Band gap of a local-pseudopotential model of the AlAs/AlP (001) monolayer superlattice

The lattice is tetragonal (P4̄m2), with a = 3.94 Å and c/a = 1.4. In conventional axes, a primitive cell has As at (0, 0, 0), and P at (1/2, 1/2, 1/2), and Al at (0, 1/2, 1/4) and (1/2, 0, 3/4). Reciprocal vectors G = (h, j, l) have integer entries, and a position τ has phase G·τ = 2π(hτ₁ + jτ₂ + lτ₃).

In eV, an electron has H = 9.69 |k + G|² + V, where |G|² = h² + j² + (la/c)², with no spin–orbit coupling and no cutoff on G. V(G) is the mean of w exp(−iG·τ) over the four atoms' positions τ. The model's form factors w vanish except at these G and their images under symmetry:

G | G² | w of As | w of P | w of Al
(0, 0, 1) | 0.510 | −7.05 | −8.56 | −4.03
(1, 0, 0) | 1 | −5.33 | −6.42 | −2.58
(1, 0, 1) | 1.510 | −3.94 | −4.62 | −1.56
(1, 1, 0) | 2 | −2.91 | −3 | −1.04
(0, 0, 2) | 2.041 | −2.83 | −2.91 | −0.99
(1, 1, 1) | 2.510 | −1.92 | −1.91 | −0.4
(1, 0, 2) | 3.041 | −1.02 | −0.99 | 0.14
(2, 0, 0) | 4 | 0.2 | 0.11 | 0.72
(1, 1, 2) | 4.041 | 0.24 | 0.14 | 0.74
(2, 0, 1) | 4.510 | 0.64 | 0.47 | 0.89
(0, 0, 3) | 4.592 | 0.7 | 0.52 | 0.91
(2, 1, 0) | 5 | 0.95 | 0.73 | 1.01
(2, 1, 1) | 5.510 | 1.09 | 0.88 | 1.06
(1, 0, 3) | 5.592 | 1.09 | 0.89 | 1.05
(2, 0, 2) | 6.041 | 1.06 | 0.9 | 0.99
(1, 1, 3) | 6.592 | 0.93 | 0.82 | 0.84

The lowest eight bands Eₙ(k) are filled. Bound the gap Δ = min E₉(k) − max E₈(k) over the whole zone.

Bounds on V, |k| and the bands are rounded outwards (lower ones down, upper ones up), and scaled squared distances up. Unless stated otherwise, percentages and bounds on Δ come from the printed numbers.

Each species' structure factor gives the Fourier coefficients:

G | count | Σ exp(−iG·τ), As | Σ exp(−iG·τ), P | Σ exp(−iG·τ), Al | V(G)
(0, 0, 1) | 2 | 1 | −1 | 0 | 0.378
(1, 0, 0) | 4 | 1 | −1 | 0 | 0.273
(1, 0, 1) | 8 | 1 | 1 | −2i | −2.14 + 0.78i
(1, 1, 0) | 4 | 1 | 1 | −2 | −0.958
(0, 0, 2) | 2 | 1 | 1 | −2 | −0.94
(1, 1, 1) | 8 | 1 | −1 | 0 | −0.003
(1, 0, 2) | 8 | 1 | −1 | 0 | −0.008
(2, 0, 0) | 4 | 1 | 1 | 2 | 0.438
(1, 1, 2) | 8 | 1 | 1 | 2 | 0.465
(2, 0, 1) | 8 | 1 | −1 | 0 | 0.043
(0, 0, 3) | 2 | 1 | −1 | 0 | 0.045
(2, 1, 0) | 8 | 1 | −1 | 0 | 0.055
(2, 1, 1) | 16 | 1 | 1 | 2i | 0.493 + 0.53i
(1, 0, 3) | 8 | 1 | 1 | 2i | 0.495 + 0.525i
(2, 0, 2) | 8 | 1 | 1 | −2 | −0.005
(1, 1, 3) | 8 | 1 | −1 | 0 | 0.028

With their counts, the sizes add up to about 49.8, and subdividing the cell proves V ≥ −19.4. Symmetry and time reversal leave 1/16 of the zone, a polyhedron with corners Γ = (0, 0, 0), Z = (0, 0, 1/2), X = (1/2, 0, 0), R = (1/2, 0, 1/2), M = (1/2, 1/2, 0) and A = (1/2, 1/2, 1/2). There |k| ≤ 0.793, so beyond a cutoff H ≥ d(G) = 9.69(|G| − 0.793)² − 19.4. Once every d exceeds 15, the Ritz matrix minus Σ V|G⟩⟨G|V/(d − 15) over omitted waves (Schur) is a lower matrix, whose levels below 15 eV are lower bounds. Where a coarse search puts the edges, the two matrices give:

waves | next G² | least d | E₈ at Γ | E₉ at Γ
59 | 5 | 1 | ≤ 9.21, no lower bound | ≤ 10.97, no lower bound
123 | 8 | 21 | [8.54, 8.95] | [10.42, 10.71]
253 | 12.59 | 54 | [8.836, 8.858] | [10.6477, 10.6561]
479 | 18.37 | 99 | [8.84928, 8.84953] | [10.65246, 10.65300]

With 479 waves, the main points of the zone have these levels.

k | levels for V = 0 | lower bands, roughly | E₈ | E₉
Γ | 0, 4.94 (×2), 9.69 (×4), 14.63 (×8) | −4.0, −1.0, 3.0, 6.1, 6.1, 8.7, 8.8 | [8.84, 8.85] | [10.65, 10.66]
Z | 1.24 (×2), 10.93 (×8) | −3.8, −1.7, 5.0, 6.0, 6.4, 6.4, 7.9 | [7.92, 7.93] | [11.22, 11.23]
X | 2.42 (×2), 7.37 (×4), 12.11 (×4) | −3.2, −1.1, 3.7, 4.2, 5.4, 6.3, 6.8 | [8.40, 8.41] | [12.00, 12.01]
R | 3.66 (×4), 13.35 (×8) | −3.2, −0.9, 2.7, 3.0, 6.9, 7.6, 8.2 | [8.51, 8.52] | [11.15, 11.16]
M | 4.85 (×4), 9.79 (×8) | −2.7, −0.3, 2.9, 2.9, 5.5, 6.5, 6.5 | [7.24, 7.25] | [10.81, 10.82]
A | 6.08 (×8), 15.97 (×8) | −2.7, −0.2, 3.2, 3.2, 5.0, 5.5, 5.5 | [6.45, 6.46] | [13.84, 13.85]

In between, H(k) − 9.69|k|² is affine in k. So on a tetrahedron, the top Ritz value in the centre's eight valence states is convex, and its corner values bound E₈ from above. For E₉, add to the lower matrix a large multiple of the projector on the centre's eight lowest states. That has rank eight, so the least eigenvalue μ is still at most E₉. For any point c, μ − 9.69|k − c|² is concave in k, so its least value at the corners bounds the whole cell. With rounded entries, twelve tetrahedra give E₉ ≥ 9.41:

corners (worst 6 cells) | μ there | c | 9.69 × squared distance to c | least difference
Γ, X, (1/4, 0, 1/4), (1/4, 1/4, 1/4) | 9.44, 11.74, 11.16, 11.86 | (0.01, 0, 0) | 0.01, 2.33, 0.87, 1.48 | 9.41
(1/4, 1/4, 0), X, M, (1/4, 1/4, 1/4) | 11.45, 10.57, 9.77, 11.85 | (0.5, 0.33, 0) | 0.67, 1.06, 0.29, 0.98 | 9.48
(1/4, 1/4, 1/4), X, M, (1/2, 1/4, 1/4) | 11.84, 10.58, 9.79, 11.38 | (0.5, 0.33, 0) | 0.98, 1.06, 0.29, 0.38 | 9.50
(1/4, 1/4, 1/4), Z, R, (1/4, 1/4, 1/2) | 12.59, 10.05, 10.37, 12.32 | (0.22, 0, 0.5) | 0.93, 0.47, 0.76, 0.62 | 9.58
(1/4, 0, 1/4), Z, R, (1/4, 1/4, 1/4) | 11.20, 10.05, 10.49, 12.42 | (0.2, 0, 0.5) | 0.34, 0.39, 0.88, 0.94 | 9.61
Γ, (1/4, 0, 0), (1/4, 1/4, 0), (1/4, 1/4, 1/4) | 9.73, 10.59, 11.62, 12.20 | Γ | 0, 0.61, 1.22, 1.53 | 9.73

Conversely, E₈ ≥ 8.84928 at Γ and E₉ ≤ 10.653 there too, so Δ ≤ 1.80372. The slack is the distance to that, as a share of its size. Now bisect the worst cell repeatedly, each half keeping its parent's bound if that is better. Here the corner values and distances aren't rounded.

tetrahedra | max E₈ ≤ | min E₉ ≥ | Δ ≥ | slack | time
3 + 3 | 12.18 | 7.18 | −5.00 | 377% | 2.3 s
12 + 12 | 10.38 | 9.44 | −0.94 | 152% | 14 s
50 + 50 | 9.44 | 10.41 | 0.97 | 46% | 49 s
200 + 200 | 8.931 | 10.652 | 1.721 | 4.6% | 160 s

So 1.721 ≤ Δ ≤ 1.80372 eV in this model. Before rounding, the cutoff's uncertainty in the two levels behind the upper bound makes up under 1% of this interval. Discarding the cells whose bounds rule them out puts the minimum within 0.061 of Γ, up to symmetry. The direct gap at Γ is at most 10.653 − 8.84928 = 1.80372, and so within 0.08272 of Δ.

Measured from E₈ at Γ, band 9 at three of these points depends on the six shells with the largest sums of |V(G)|² as follows.

w set to 0 at | Γ | R | M
no shell | [1.80, 1.82] | [2.30, 2.32] | [1.96, 1.98]
G² = 1.510 | [0.46, 0.47] | [0.36, 0.37] | [−3.32, −3.31]
G² = 2 | [0.27, 0.28] | [1.24, 1.25] | [1.22, 1.24]
G² = 2.041 | [1.49, 1.50] | [1.76, 1.77] | [1.11, 1.12]
G² = 4.041 | [1.53, 1.54] | [1.64, 1.65] | [1.42, 1.44]
G² = 5.510 | [0.00, 0.01] | [0.43, 0.44] | [0.66, 0.67]
G² = 5.592 | [0.82, 0.83] | [1.01, 1.02] | [0.56, 0.57]